Exactly solvable pieces for the mixed-spin (1/2, 1) Heisenberg model on the bond-decorated face-centred cubic lattice

Spins 1/2 (A sites) and 1 (B sites) sit on the infinite face-centred cubic lattice with an extra site on every bond. Its 3D cell has seven sites (A, B1 to B6), and B1(0,−1,−1) is B1 shifted by (0,−1,−1) cells. Each cell's twelve bonds are equivalent, with J = 1: A–B1, A–B1(0,−1,−1), A–B2, A–B2(0,−1,0), A–B3, A–B3(−1,0,−1), A–B4, A–B4(−1,1,0), A–B5, A–B5(0,0,1), A–B6, A–B6(1,0,0).
H = Σ J Sᵢ·Sⱼ counts each bond once, with ħ = 1. Bound the ground-state energy per site, e.

Decimal bounds are rounded outwards (lower ones down, upper ones up). Gaps and percentages come from the printed numbers.

Let c be the mean of ⟨S·S⟩ over the bonds. There are 12/7 bonds per site, so e = (12/7)c. An operator inequality on a small piece, averaged over its symmetry copies, constrains c in any state. Minimizing e under such constraints gives a lower bound. A piece's sites are numbered as listed, and a sum of spins shares its letter with its quantum number.

Single bonds allow −1 ≤ c ≤ 1/2 for spins 1/2 and 1, so e ≥ −12/7, with the optimum c = −1.

Stars.
(a) On the twelve-arm star {A, B1, B2, B3, B4, B5, B6, B2(0,−1,0), B5(0,0,1), B6(1,0,0), B1(0,−1,−1), B3(−1,0,−1), B4(−1,1,0)}, K = S₂+…+S₁₃ and T = S₁+K give S₁·K = (1/2)T(T+1) − (1/2)K(K+1) − 3/8, with minimum −13/2 at (K, T) = (12, 23/2) (next −6 at (11, 21/2), then −11/2 at (10, 19/2)). Its twelve bonds give 12c ≥ −13/2, which the last optimum's −12 violates.
By (a), e = (1/7)(12c) ≥ −13/14, now at c = −13/24.

Trial states give upper bounds.
Put B1, B2, B3, B4, B5 and B6 down and A up in every cell. Then 12 of 12 bonds are antiparallel, so c = −1/2 and e ≤ −6/7 < −0.8571.
On each antiparallel bond, with i up and j down, now apply exp(−2iθ SˣᵢSʸⱼ), and write s = sin θ, u = cos θ. These gates commute, and a partner of spin S shortens a site's mean spin by u^(2S). Summing 2S over a site's partners gives m = 24 (A) and 2 (B1, B2, B3, B4, B5, B6). With g = uᵐ⁻¹, a gated bond's ⟨S·S⟩ is multiplied by gᵢgⱼ + s(gᵢ + gⱼ):
  c = −(1/2)u²⁴ − (1/2)su − (1/2)su²³
At s = 0.08, c ≈ −0.53995 and e ≤ −0.9256.

Each row keeps the pieces above it, except in the last column. Gaps run from the exact fractions above to the −0.9256 of the gated state, relative to its magnitude.
pieces added | inequalities kept for these pieces (the strongest for each left side) | e ≥ | gap | e ≥ from these and single bonds
single bonds | 2 | −1.7143 | 85% | −1.7143
stars | 1 | −0.9286 | 0.32% | −0.9286

So −0.9286 ≤ e ≤ −0.9256.